He₂³⁺ at a bond length of 0.8 in a magnetic field of 3, m = −1: finding a lower bound with a short, complete proof

An electron moves around two fixed nuclei on the z axis: A, of charge 2, at z = −0.4, and B, of charge 2, at z = 0.4. Its distances are a from A, b from B and ρ from the axis. A magnetic field of strength 3 is parallel to z. In the symmetric gauge, and with spin left out, it adds 3²/8 times the squared distance from the axis, and 3/2 times the angular momentum about it. E is the lowest level with angular momentum −1 about the z axis. In atomic units, without the constant Coulomb energy between A and B,
  H = −∇²/2 + V, with V = −2/a − 2/b − 3/2 + 9ρ²/8.
A large variational calculation gives a computed E, which guides the searches but is not used in the proofs. The task is to prove a lower bound without a basis set, and to find an upper bound.

Use the prolate spheroidal coordinates λ = 5(a + b)/4 and μ = 5(a − b)/4, and let p = λ² − μ², so that λ ≥ 1, −1 ≤ μ ≤ 1 and V = 9(1 − μ²)(λ² − 1)/50 − 3/2 − 10λ/p. The lowest state is unique and has no nodes beyond those that its symmetry forces, so it is χ times a function of λ and μ that is even in μ, where χ = x − iy. As ∇²χ = 0, ∇²(χf) = χΔf, where Δf = ∇²f + 2∇χ·∇f/χ. Then
  |∇λ|² = 25(λ² − 1)/(4p), |∇μ|² = 25(1 − μ²)/(4p), ∇λ·∇μ = 0, Δλ = 25λ/p, Δμ = −25μ/p.

The local energy of φ = χ exp(−S) is
  W = Hφ/φ = V + ΔS/2 − |∇S|²/2.
For any state ψ of this form, integration by parts gives ⟨ψ|H − W|ψ⟩ = ∫|∇ψ − ψ∇φ/φ|²/2 ≥ 0, so E ≥ inf W (Barta's inequality). Here S must be finite inside the region. It may have cusps, but no kink across a surface, which would add a delta function to W. To be checked by hand, the proof must be short, so allow at most 30 terms in the numerator of W minus a constant, as one fraction in λ and μ. Limits are for ε → 0⁺. Proved bounds are rounded outwards, the window comes from the printed bounds, and its percentage is rounded up.

A beam search adds simple terms to S one at a time, within that limit, with constants sized from the variational calculation. At each step it keeps up to three forms of S, judged by their gap to the computed E and the length of the numerator, and in all it tries about 290. The steps below retrace the start of the winning form, and show in hindsight that all but the last fall short of the final bound. Each new term is compared with others that are picked afterwards, from those that do clearly worse, or from the best few of those that are too long for the search.

Start with S = αλ, for which
  W = −25α²(λ² − 1)/(8p) + 9(1 − μ²)(λ² − 1)/50 − 3/2 + 5(5α − 4)λ/(2p).
A search over simple configurations finds one that bounds inf W from above.
  At λ = 3, μ = 1 (on the axis, 0.80 from B), W is W₁ = −25α²/8 + 75α/16 − 21/4.
So inf W ≤ W₁ = −447/128 − 25(4α − 3)²/128. Whatever the coefficients, that is at most −3.4.

Some candidates for a term βf, with all the coefficients optimized (computed):
  f | terms in the numerator | best β | inf W
  1/(3 + λ + μ) + 1/(3 + λ − μ) | 60 | no gain (meaning under about 1% of what is left to gain)
  1/(1.5 + μ) + 1/(1.5 − μ) | 25 | −0.13 | −3.16
  μ² | 8 | −0.11 | −3.22
  1/λ | 12 | no gain
  μ²/(5 + λ) | 25 | −0.72 | −3.27
  λ(1 − μ²)(λ² − 1)/(1 + λ) | 14 | 0.070 | −2.25
  (1 − μ²)(λ² − 1)/λ² | 20 | no gain
  ln(5 + λ + μ) + ln(5 + λ − μ) | 32 | no gain
Another candidate within the limit, (1 − μ²)(λ² − 1), does better at this step. But the winning form has f = λ(1 − μ²)(λ² − 1)/(1 + λ), for which Δf = −25(1 + λ − 4λ² − μ² + 3λμ²)/(2(λ² − μ²)), so that S = αλ + βλ(1 − μ²)(λ² − 1)/(1 + λ).
A search over simple configurations finds a few that bound inf W from above.
  At λ = 1, μ = 1 − ε (at B), εW tends to C₁ = 25α/4 − 5, which must not be negative.
  At λ = 3, μ = 0.5 (1.0 from B), W is W₁ = −20α²/7 − 150αβ/7 − 1395β²/28 + 30α/7 + 150β/7 − 1347/350.
  At λ = 3, μ = 1 (on the axis, 0.80 from B), W is W₂ = −25α²/8 + 75α/16 + 75β/4 − 21/4.
So inf W ≤ 7W₁/8 + W₂/8 + C₁/4 = −185α²/64 − 75αβ/4 − 1395β²/32 + 755α/128 + 675β/32 − 4219/800, which is concave. Whatever the coefficients, that is at most −2.19.

Some candidates for a term γf, with all the coefficients optimized (computed):
  f | terms in the numerator | best γ | inf W
  μ² | 14 | −0.054 | −2.127
  λ² | 14 | no gain
  1/(1 + λ + μ) + 1/(1 + λ − μ) | 66 | −0.35 | −2.200
  λμ² | 14 | −0.027 | −2.172
  ln(5 + λ² − μ²) | 36 | 0.27 | −2.135
Another candidate within the limit, μ²/(1 + λ), does better at this step. But the winning form has f = μ², for which Δf = 25(1 − 5μ²)/(2p), so that S = αλ + βλ(1 − μ²)(λ² − 1)/(1 + λ) + γμ².
The winning form has two more terms, λ(1 − μ²)(λ² − 1)/(5 + λ) and ln(5 + λ), which raise inf W to about −2.064 (computed). But no short proof is found beyond this step, so stop here.
This step's optimum has α ≈ 0.715, β ≈ 0.0785 and γ ≈ −0.0541. To leave room to round the coefficients, aim for E ≥ −2.14. No short proof of that is found, so settle for E ≥ −2.16. The best bound proved along the way is E ≥ −2.14, with S = 71λ/100 + 2λ(1 − μ²)(λ² − 1)/(25(1 + λ)) − 3μ²/50, but its proof is not short enough to check by hand.

Round the coefficients to fractions one at a time, optimizing the rest again. Repeat with larger denominators, and keep the shortest proof found. With S = 18λ/25 + 2λ(1 − μ²)(λ² − 1)/(25(1 + λ)) − 3μ²/50,
  ∂S/∂λ = 18/25 + 2(1 − μ²)(λ² − 1)/(25(1 + λ)) + 4λ²(1 − μ²)/(25(1 + λ)) − 2λ(1 − μ²)(λ² − 1)/(25(1 + λ)²)
  ∂S/∂μ = −3μ/25 − 4λμ(λ² − 1)/(25(1 + λ))
  ΔS = −(7 − 68λ − 16λ² − 19μ² + 12λμ²)/(4(λ² − μ²))
Multiply W + 2.16 by D = 200(λ² − μ²), which is positive, one part at a time:
  D(V + 2.16) = −2000λ + 96λ² − 96μ² + 36λ⁴ − 36μ⁴ − 36λ⁴μ² + 36λ²μ⁴
  DΔS/2 = −175 + 1700λ + 400λ² + 475μ² − 300λμ²
  D|∇S|²/2 = 4(8 + 2λ + μ² − 2λμ²)²(λ² − 1) + μ²(1 − μ²)(3 − 4λ + 4λ²)²
    = −256 − 128λ + 240λ² − 55μ² + 128λ³ + 88λμ² + 16λ⁴ + 136λ²μ² − 13μ⁴ − 144λ³μ² + 40λμ⁴ − 16λ⁴μ² − 52λ²μ⁴ + 16λ³μ⁴
  N = D(W + 2.16) = 81 − 172λ + 256λ² + 434μ² − 128λ³ − 388λμ² + 20λ⁴ − 136λ²μ² − 23μ⁴ + 144λ³μ² − 40λμ⁴ − 20λ⁴μ² + 88λ²μ⁴ − 16λ³μ⁴
Using the symmetry, put λ = 1 + v, with 0 ≤ μ ≤ 1 and v ≥ 0. Then
  N = 57 + 36v + 34μ² − 8v² − 308μ²v − 48v³ + 9μ⁴ + 176μ²v² + 20v⁴ + 88μ⁴v + 64μ²v³ + 40μ⁴v² − 20μ²v⁴ − 16μ⁴v³
Rounding each coefficient down gives N ≥ Q, where
  Q = 57 + 36v + 34μ² − 8v² − 310μ²v − 48v³ + 9μ⁴ + 170μ²v² + 20v⁴ + 88μ⁴v + 64μ²v³ + 40μ⁴v² − 20μ²v⁴ − 16μ⁴v³
    = (1 − μ²)²Q₁ + 2μ²(1 − μ²)Q₂ + 2μ⁴Q₃
  Q₁ = 57 + 36v − 8v² − 48v³ + 20v⁴
    Its terms come closest to cancelling near v = 1.9, so try simple squares, including some that are small there, and choose among them by linear programming:
    = 7v(1 + 2v)(2 − v)² + 6(3 − v²)² + 3 + 8v + v³
  Q₂ = 74 − 119v + 77v² − 16v³ + 10v⁴
    Its terms come closest to cancelling near v = 1, so try simple squares, including some that are small there, and choose among them by linear programming:
    = 4(1 − v)²(15 + 2v²) + 14 + v + 9v² + 2v⁴
  Q₃ = 50 − 93v + 101v²
    Its terms come closest to cancelling near v = 0.7, so try simple squares, including some that are small there, and choose among them by linear programming:
    = 2(5 − 7v)² + 47v + 3v²
In the final forms, every term is a product of squares and of factors that are nonnegative in the allowed ranges, so W ≥ −2.16 everywhere, and E ≥ −2.16.

For an upper bound, try ψ = χP exp(−S), with S = αλ and P a polynomial. With the parameters optimized (computed), a constant polynomial gives −1.924.
For one more term in it, eight candidates are tried. The best, and a few of those that do clearly worse, would give:
  (1 − μ²)(λ² − 1): −1.997
  λ²: −1.990
  μ²: −1.940
  μ⁴: −1.936
Keep (1 − μ²)(λ² − 1).
The other seven are tried for the next term, and are listed in the same way:
  λ²μ²: −2.002
  λ²: −2.015
  λ: −2.030
  λ³: −2.003
Keep λ.

Take S = 6λ/5 and P = 2 − (1 − μ²)(λ² − 1) + 7λ. By the variational principle E ≤ ⟨WP² + |∇P|²/2⟩/⟨P²⟩, where ⟨X⟩ is the mean of X with weight |χ|² exp(−2S). Here
  W = V + ΔS/2 − |∇S|²/2 = 9/(2p) − 42/25 + 5λ/p − 9λ²/(2p) + 9λ²/50 + 9μ²/50 − 9λ²μ²/50
  P² = 9 + 42λ + 43λ² − 6μ² − 14λ³ − 14λμ² + λ⁴ + 8λ²μ² + μ⁴ + 14λ³μ² − 2λ⁴μ² − 2λ²μ⁴ + λ⁴μ⁴
  |∇P|²/2 = −25(49 − 28λ − 45λ² − 4μ² + 28λ³ + 28λμ² − 4λ⁴ + 4μ⁴ − 28λ³μ² + 4λ⁴μ² − 4λ²μ⁴)/(8p)
The volume element times |χ|² is proportional to (1 − μ²)(λ² − 1)(λ² − μ²), with μ from 0 to 1 and λ from 1 to ∞. Every integrand is then a polynomial times exp(−kλ), and the integrals Aₙ of λⁿ exp(−kλ) obey Aₙ = A₀ + nAₙ₋₁/k.
With the exact means, ⟨P²⟩ ≈ 219.80 and ⟨WP² + |∇P|²/2⟩ ≈ −446.19, which proves E ≤ −2.029.

Together, −2.16 ≤ E ≤ −2.029, a window of 0.131. The continuum for this symmetry starts at 1.5, so the state is bound, and the window is at most 3.8% of its binding energy.